Where are the electrons of Md⁶³⁺?

Md⁶³⁺ (strontium-like mendelevium) has 38 electrons and a fixed nucleus, with H = Σᵢ(−½∇ᵢ² − 101/rᵢ) + W (continuum, nonrelativistic, atomic units), where W sums 1/rᵢⱼ over 703 pairs. Let n count the electrons within R of the nucleus. Bound ⟨n⟩ in an exact ground state, of energy E, for R = 0.02, 0.068, 0.21 and 0.4 bohr.

Bounds are rounded outwards (lower ones down, upper ones up). The gap and percentages come from the printed numbers.

The Hartree–Fock determinant [Kr] 4d² ³F gives E ≤ −28731. So for any number t, a lower bound L on H + tn gives, in the ground state, t⟨n⟩ ≥ L − E ≥ L + 28731. Smearing the 38 electrons to Gaussians of width s lowers their repulsion, and their difference from a screening charge (charges q shaped like exp(−r²/a²)) has a positive Coulomb energy. Dropping that square gives Onsager's inequality W ≥ Σᵢu(rᵢ) − D, with u(r) = maxₛ[Σq erf(r/√(a² + s²))/r − 1/(√(2π)s)] and D = ΣΣqq′/√(π(a² + a′²)). That leaves independent electrons, whose lowest levels we add up. At t = 0, (q, a) = (1.6, 0.014), (5.5, 0.039), (16.8, 0.1), (14.1, 0.24) gives D ≤ 4844.03 (the unrounded sum of self-energies near 72.9, 309, 1126, 330 and cross terms near 240, 300, 106, 971, 360, 1028). At a few radii, with one term for each Gaussian and the smeared electron's self-energy last, adding the terms as rounded:

r | best s | u(r) | screened charge 101 − ru
0.01 | 0.010 | 94 + 151 + 188 + 66 − 40 = 459 | 96.4
0.02 | 0.013 | 69 + 140 + 186 + 66 − 31 = 430 | 92.4
0.05 | 0.022 | 31.8 + 97.4 + 171.4 + 65.1 − 18.1 = 347.6 | 83.6
0.1 | 0.036 | 16.0 + 54.6 + 137.2 + 62.0 − 11.1 = 258.7 | 75.1
0.2 | 0.068 | 8.0 + 27.5 + 82.4 + 52.4 − 5.9 = 164.4 | 68.1
0.5 | 0.20 | 3.20 + 10.99 + 33.55 + 27.53 − 1.99 = 73.28 | 64.4

Lower bounds on the filled levels of −½∇² − 101/r + u are 1s² −4656.27, 2s² −944.26, 2p⁶ −923.13, 3s² −343.81, 3p⁶ −333.45, 3d¹⁰ −314.02, 4s² −170.48, 4p⁶ −165.61, 4d² −156.83, so E ≥ −24216.64 − 4844.03 ≥ −29061. That gap, 330 or 1.1% of the upper bound's size, gets divided by t, so t can't be small, while a large t distorts the atom.

The term tn is a barrier of radius R for t > 0, which bounds the count from below, and a well for t < 0, which bounds it from above. The screening is refitted each time. The table has the best t tried from a round series, and, if that gives information, a smaller and a larger one.

R | t | L | count
0.02 | 1000 | −27112 | ≥ 1.6
0.02 | 2000 | −25354 | ≥ 1.6
0.02 | 5000 | −21547 | ≥ 1.4
0.02 | −700 | −30549 | ≤ 2.6
0.02 | −1500 | −32391 | ≤ 2.5
0.02 | −3000 | −36366 | ≤ 2.6
0.068 | 150 | −27594 | ≥ 7.5
0.068 | 300 | −26221 | ≥ 8.3
0.068 | 700 | −23153 | ≥ 7.9
0.068 | −150 | −30633 | ≤ 12.7
0.068 | −300 | −32324 | ≤ 12.0
0.068 | −700 | −37633 | ≤ 12.8
0.21 | 70 | −27110 | ≥ 23.1
0.21 | 150 | −24999 | ≥ 24.8
0.21 | 300 | −22059 | ≥ 22.2
0.21 | −50 | −30505 | ≤ 35.5
0.21 | −100 | −32127 | ≤ 34.0
0.21 | −200 | −35647 | ≤ 34.6
0.4 | 50 | −27248 | ≥ 29.6
0.4 | 100 | −25606 | ≥ 31.2
0.4 | 200 | −22705 | ≥ 30.1
0.4 | −1000 | −66935 | ≤ 38.3 (no information)

For the barrier of height 300 and radius 0.068, (q, a) = (1.5, 0.014), (4.9, 0.039), (17.7, 0.11), (13.7, 0.25) gives D ≤ 4448.09 and, per electron, the lower bounds 1s² −4388.91, 2s² −791.18, 2p⁶ −729.33, 3s² −318.06, 3p⁶ −307.73, 3d¹⁰ −297.82, 4s² −162.71, 4p⁶ −158.35, 4d² −150.11, so H + tn ≥ −21772.60 − 4448.09 ≥ −26221. Hence ⟨n⟩ ≥ (−26221 + 28731)/300 ≥ 8.3.

For the well of depth 300 and radius 0.068, (q, a) = (1.6, 0.014), (6.5, 0.039), (16.3, 0.092), (13.6, 0.23) gives D ≤ 5317.85 and, per electron, the lower bounds 1s² −4919.93, 2p⁶ −1142.98, 2s² −1128.54, 3s² −362.41, 3d¹⁰ −350.59, 3p⁶ −350.51, 4s² −176.10, 4p⁶ −171.11, 4d² −169.26, so H + tn ≥ −27005.98 − 5317.85 ≥ −32324. Hence ⟨n⟩ ≤ (−32324 + 28731)/(−300) ≤ 12.0.

Taking the best rows, and that the count lies between 0 and 38:

R | subshells with ⟨r⟩ < R | determinant's count | certified count | enclosed charge 101 − ⟨n⟩
0.02 | 1s | 2.0 | 1.6 to 2.5 | 98.5 to 99.4
0.068 | 1s 2s 2p | 10.0 | 8.3 to 12.0 | 89.0 to 92.7
0.21 | 1s 2s 2p 3s 3p 3d | 28.3 | 24.8 to 34.0 | 67.0 to 76.2
0.4 | 1s 2s 2p 3s 3p 3d 4s 4p 4d | 36.9 | 31.2 to 38.0 | 63.0 to 69.8

The intervals span 45%, 37%, 33% and 18% of the determinant's counts. On average at most 6.8 electrons lie beyond 0.4 bohr.